The first gap of a non-separable three-dimensional optical lattice, without searching the zone

An atom in the infinite continuum has H = −(∂x² + 1.5∂y² + 1.5∂z²) + V, of period 2π in each coordinate, with

V = −1.5 C₁ − C₂ − 1.5 C₃ − 0.5 C₄ − 0.6 C₅ − 0.6 C₆
C₁ = cos x
C₂ = cos y
C₃ = cos z
C₄ = cos 2x
C₅ = cos x cos y cos z
C₆ = cos x cos 2y cos z

All quantities are dimensionless, and Eₙ(k) is the nth Bloch level. Bound Δ = min E₂(k) − max E₁(k).

Bounds are rounded outwards (lower ones down, upper ones up). Percentages and bounds on Δ come from the printed numbers.

First compare with separable potentials. For factors in [−1, 1], a product falls short of 1 by at most the sum of their shortfalls, and is at most the mean of their squares. Both bounds are exact at the origin:

−2 + cos x + cos y + cos z ≤ C₅ ≤ 1/2 + (1/6) cos 2x + (1/6) cos 2y + (1/6) cos 2z
−2 + cos x + cos 2y + cos z ≤ C₆ ≤ 1/2 + (1/6) cos 2x + (1/6) cos 4y + (1/6) cos 2z
V ≥ V₋ = −0.6 − 1.5 cos x − 0.7 cos 2x − cos y − 0.1 cos 2y − 0.1 cos 4y − 1.5 cos z − 0.2 cos 2z
V ≤ V₊ = 2.4 − 2.7 cos x − 0.5 cos 2x − 1.6 cos y − 0.6 cos 2y − 2.7 cos z

Their bands are sums of one-dimensional bands, whose edges are periodic or antiperiodic levels. Leaving out the constants:

axis | V₋: band 1 starts above | V₋: band 2 starts above | V₊: band 1 ends below
x | −0.943 | 0.821 | −1.814
y | −0.299 | 0.794 | −0.745
z | −0.608 | 0.940 | −1.373

So E₁ ≤ 2.4 − 1.814 − 0.745 − 1.373 = −1.532 and, exciting along y, E₂ ≥ −0.6 − 0.943 + 0.794 − 0.608 = −1.357. That proves Δ ≥ 0.175.

Next put walls at x, y, z = ±π. Every Bloch state is allowed by free (Neumann) walls, and every state within hard (Dirichlet) walls obeys any Bloch condition. So at all k, E₂ is at least the second free level N₂, and E₁ at most the first hard level D₁. The box's states separate by parity. Term by term, V ≥ v = −(1.5×1 + 1×1 + 1.5×1 + 0.5×1 + 0.6×1 + 0.6×1) = −5.7.

The factor cosⁿ(x/2) vanishes on the walls, and has ⟨−∂x²⟩ = n²/(8n − 4) and ⟨cos hx⟩ = n!²/[(n − h)!(n + h)!]. The product with n = 4, 2 and 2 has kinetic energy 4/7 + 1/2 + 1/2, and ⟨C₁⟩ = 4/5, ⟨C₂⟩ = 2/3, ⟨C₃⟩ = 2/3, ⟨C₄⟩ = 2/5, ⟨C₅⟩ = 16/45 and ⟨C₆⟩ = 4/45. So D₁ ≤ −1.761, which with the bound from V₋ gives Δ ≥ 0.404.

N₂ is the least of the second all-even free level and the other parities' lowest ones.

In large bases of sines and cosines, Ritz's method and a Schur complement, with V ≥ −5.7 on the omitted functions, give:

walls | first function | its energy | lowest level | second level
free | 1 | 0 | [−1.942, −1.941] | [0.264, 0.265]
free | sin(z/2) | 1.125 | [−0.242, −0.241] | –
free | sin(y/2) | 0.875 | [−0.53710, −0.53709] | –
free | sin(x/2) | 1 | [−0.094, −0.093] | –
free | sin(y/2) sin(z/2) | 2 | [0.758, 0.759] | –
free | sin(x/2) sin(z/2) | 2.125 | [1.366, 1.367] | –
free | sin(x/2) sin(y/2) | 1.875 | [0.966, 0.967] | –
free | sin(x/2) sin(y/2) sin(z/2) | 3.075 | [2.445, 2.446] | –
hard | cos(x/2) cos(y/2) cos(z/2) | −1.075 | [−1.85682, −1.85681] | –

So N₂ ≥ −0.53710, from the sin(y/2) level, D₁ ≤ −1.85681, and Δ ≥ 1.31971. Conversely, E₂ ≤ −0.53709 at k = (0, 1/2, 0) and E₁ ≥ −1.85682 at (1/2, 1/2, 1/2), so Δ ≤ 1.31973. Reflected in the walls, a box's states are Bloch states, and here the walls lose nothing within the precision. Smaller bases, with at least one function for each level, fall short of that upper bound on Δ as follows.

kinetic energy up to | free functions | N₂ ≥ | D₁ ≤ | Δ ≥ | relative shortfall | time
1 | 9 | −4.62 | −1.07 | −3.55 | 369% | 37 ms
2.5 | 23 | −3.31 | −1.07 | −2.24 | 270% | 0.1 s
5 | 53 | −1.10 | −1.69 | 0.59 | 55% | 43 ms
10 | 134 | −0.545 | −1.846 | 1.301 | 1.4% | 48 ms
20 | 334 | −0.53713 | −1.85653 | 1.31940 | 0.025% | 78 ms
40 | 874 | −0.53710 | −1.85681 | 1.31971 | 0.0015% | 0.2 s

Moving one pair of walls to 0 and 2π gives N₂ ≥ −1.938 and D₁ ≤ 0.041 for x; N₂ ≥ −1.89 and D₁ ≤ −0.465 for y; N₂ ≥ −1.912 and D₁ ≤ −0.133 for z. Each of these fails to separate the bands.